The ground-state spin of Cr₄Ni₂Cu₂ as an 8-site fragment of the face-centred cubic lattice

Sites 1, 3 are Ni²⁺ (s = 1); sites 2, 8 are Cu²⁺ (s = 1/2); sites 4, 5, 6, 7 are Cr³⁺ (s = 3/2). H = Σ J Sᵢ·Sⱼ over 15 bonds (model values, cm⁻¹):
J = 20 on 2–4, 2–5, 2–6, 2–7, 4–8, 5–8, 6–8, 7–8
J = −20 on 2–8
J = 6 on 4–6, 5–7
J = −4 on 1–4, 1–6, 3–5, 3–7
Without diagonalizing, which total spin from 0 to 9 has the least energy E(S)? M is the total Sᶻ.

Bounds are rounded outwards (lower ones down, upper ones up) unless marked “about”. Differences and the percentage come from the printed bounds.

Lieb–Mattis fails on the loop 1–4–6–1, with its 1 antiferromagnetic bond. A best collinear state turns 2, 8 down and frustrates 4–6, 5–7, for an energy −176 + 2×27 = −122 and |M| = 7.

S(A) sums the spins on the sites A, and a ⊗ b → c gives the sizes of two spins and of their sum. In a coupled state Sᵢ acts as gᵢS(A) (projection theorem), with g = 1 at first. Joining A to B adds the energy K times the product S(A)·S(B), where K = Σ J gᵢgⱼ over the bonds between them:
  Align S(1,3) to 2: g = 1/2.
  Align S(2,8) to 1: g = 1/2, inner bonds −20×0.25 = −5.
  Align S(4,5,6,7) to 6: g = 1/4, inner bonds 2×6×2.25 = 27.
  S(2,8) with S(4,5,6,7), 1 ⊗ 6 → 5: product (30 − 2 − 42)/2 = −7, K = 8×20×(1/4)×(1/2) = 20, energy −140; g scales by (2 − 7)/30 = −1/6 and 7/6.
  S(1,3) with S(2,4…8), 2 ⊗ 5 → 7: product (56 − 6 − 30)/2 = 10, K = −4×4×(7/24)×(1/2) = −7/3, energy −70/3.
So min E ≤ −5 + 27 − 140 − 70/3 = −424/3, with S = 7. A matrix-product state certifies E(7) ≤ −141.41. Any sector with a lower bound above that is out.

Split H − 123M into solvable pieces, whose minima add up to a lower bound. M′ is a piece's own M:
  −4 S₁·S₄ is least at 1 ⊗ 3/2 → 5/2: 4×(−1.5) = −6; likewise S₁·S₆, S₃·S₅ and S₃·S₇
  −20 S₂·S₈ is least at 1/2 ⊗ 1/2 → 1: 20×(−0.25) = −5
  1.5 S(2,4,6)² − 10.5M′ is least at spin 5/2: 1.5×8.75 − 10.5×(5/2) = −13.125; likewise S(2,5,7)², S(4,6,8)² and S(5,7,8)²
  17 S(2,8)·S(4,5,6,7) − 102M′ is least at 1 ⊗ 6 → 5: 17×(−7) − 102×5 = −629
Bonds in several pieces get their full J: 17 + 3 = 20 on 2–4; 2×3 = 6 on 4–6 (and bonds equivalent by symmetry). The pieces' fields total 0 on 1, 3; 102 + 2×10.5 = 123 on 2, 4…8. The field missing on single spins costs at most 2×123×1 = 246. Subtract the squares' s(s+1) terms, 49.5. The sum is −4×6 − 5 − 4×13.125 − 629 − 246 − 49.5 = −1006, so at M = S, E(S) ≥ −1006 + 123S. That reaches −141.41 at S ≈ 7.03, and excludes S ≥ 8.

A moment bound minimizes ⟨H⟩ requiring only ⟨O†O⟩ ≥ 0 for spin polynomials O of a given degree (at degree 3, scalars and vectors on connected sites), and that S² acts as S(S+1) in the moments used. Optimality adds two facts about a sector's lowest state: ⟨[H, Sᵢ·Sⱼ×Sₖ]⟩ = 0, and ⟨[O, [H, O]]⟩ ≥ 0 for O = Σ c Sᵢ·Sⱼ. Certified bounds on E(S) (costs are for S = 7), with a dash where one wasn't run:
S | multiplets | degree 1 (8 moments, <0.1 s) ≥ | degree 2 (67, <0.1 s) ≥ | + optimality (67, 0.1 s) ≥ | + degree 3 (194, 0.2 s) ≥ | trial ≤
0 | 87 | −160.99 | −96.36 | – | – | –
1 | 231 | −180.93 | −103.57 | – | – | –
2 | 301 | −195.28 | −110.93 | – | – | –
3 | 289 | −209.34 | −118.19 | – | – | –
4 | 221 | −223.31 | −124.69 | – | – | –
5 | 137 | −237.23 | −130.88 | – | – | –
6 | 68 | −251.14 | −136.96 | −136.94 | −136.19 | −135.29
7 | 26 | −264.79 | −141.42 | −141.42 | −141.42 | −141.41
8 | 7 | −277.70 | −21.49 | −21.49 | −21.49 | −21.48
The spins not listed are already excluded.

Degree 1 removes none; degree 2 removes S = 0 to 6. E(7) is enclosed to 0.01 cm⁻¹ (0.0071% of 141.41). So the ground state has S = 7, as the collinear state suggests. The lowest level of another spin lies between −136.19 + 141.41 = 5.22 and −135.29 + 141.42 = 6.13 cm⁻¹ higher. In H − hM, no higher spin crosses before h = −21.49 + 141.41 = 119.92 cm⁻¹, about 128 T at g = 2 (0.9337 cm⁻¹ per tesla).

Uncertified mean ⟨Sᶻᵢ⟩ at M = S = 7 in the last relaxation (trial state in brackets): 1.00 (1.00) on {1,3}, −0.42 (−0.42) on {2,8}, 1.46 (1.46) on {4,5,6,7}.